Levels of a spiked oscillator, bounded by its classical partition function

In the continuum in three dimensions, H = −∇² + V(r) (ħ = 1, mass ½), with V(r) = r² + 100/r³. Bound the lowest level E for ℓ = 0, 1, 2, 6, 7, 9 and 10, from integrals of the Boltzmann factor e^(−tV). Errors, in brackets, are relative to the kinetic energy.

Bounds are rounded outwards (lower ones down, upper ones up). Errors come from the printed numbers, unless stated otherwise.

Dividing out r^ℓ makes each of these levels a ground state in D = 3 + 2ℓ dimensions. There the classical partition function is Z = cJ/t^(D/2), with J = ∫r^(D−1) e^(−tV) dr and c = 2^(1−D)/Γ(D/2). Golden–Thompson gives e^(−tE) ≤ Z for every t (Symanzik's bound). One can instead bound the kinetic energy by the density's entropy (log-Sobolev), and then use Gibbs' variational principle. That raises the bound to E ≥ (D ln(e/2) − ln Z)/t, which is exact for an oscillator. For comparison, Hardy's inequality gives E ≥ min[V + 0.25(D − 2)²/r²]. From above, ψ = e^(−tV/2) has the energy ⟨V⟩ + 0.25t²⟨V′²⟩, where V′ = 2r − 300/r⁴. Integrals are enclosed in interval arithmetic, and errors are measured from the middle of a validated node count's interval.

For ℓ = 0, D = 3, c = 1/(2√π) and 14.639 < E < 14.640, with a kinetic energy near 1.15.
- Hardy's inequality gives the minimum of V + 0.25/r², at r ≈ 2.7, so E ≥ 12.4 (195%).
- Symanzik, at t = 3.6: J ≈ 1.458×10⁻¹⁹ and ln Z ≈ −46.559, so E ≥ 12.93 (149%).
- Log-Sobolev, at t = 2.3: J ≈ 1.771×10⁻¹², so tE is at least about 0.921 + 29.574, and E ≥ 13.25 (121%). Numerically, Gibbs' step causes 38% of the unrounded error.
- The trial state, at t = 0.54: ⟨V⟩ ≈ 13.513 and ⟨V′²⟩ ≈ 17.697, so E ≤ 14.81 (15%).

The log-Sobolev bound in the other sectors:
ℓ | c | t | J | ln Z | lower
1 | 1/(12√π) | 2.2 | 4.897×10⁻¹¹ | −28.768 | 13.77 (80%)
2 | 1/(120√π) | 1.9 | 1.776×10⁻⁸ | −25.453 | 14.52 (47%)
6 | 1/(17297280√π) | 1.3 | 0.3120 | −20.371 | 19.21 (5.2%)
7 | 1/(518918400√π) | 1.3 | 3.285 | −21.680 | 20.68 (3.3%)
9 | 1/(670442572800√π) | 1.2 | 1817.8 | −22.2126 | 23.88 (1.3%)
10 | 1/(28158588057600√π) | 1.15 | 49134 | −22.3462 | 25.568 (0.85%)

The other two lower bounds, the trial state's upper bound, and the true level with its uncertified kinetic energy:
ℓ | Hardy | Symanzik | trial state | E between | ⟨T⟩
1 | 12.66 (159%) | 13.22 (119%) | 15.19 (21%) | 14.899 and 14.900 | 1.41
2 | 13.19 (117%) | 13.65 (93%) | 15.80 (21%) | 15.407 and 15.408 | 1.89
6 | 17.36 (39%) | 16.46 (56%) | 19.91 (7.6%) | 19.495 and 19.496 | 5.44
7 | 18.78 (32%) | 17.38 (54%) | 21.26 (5.5%) | 20.898 and 20.899 | 6.53
9 | 21.91 (24%) | 19.42 (52%) | 24.25 (2.9%) | 23.994 and 23.995 | 8.77
10 | 23.58 (21%) | 20.52 (52%) | 25.86 (2.1%) | 25.6518 and 25.6519 | 9.89

Hardy beats Symanzik for ℓ = 6, 7, 9 and 10, but never beats log-Sobolev here.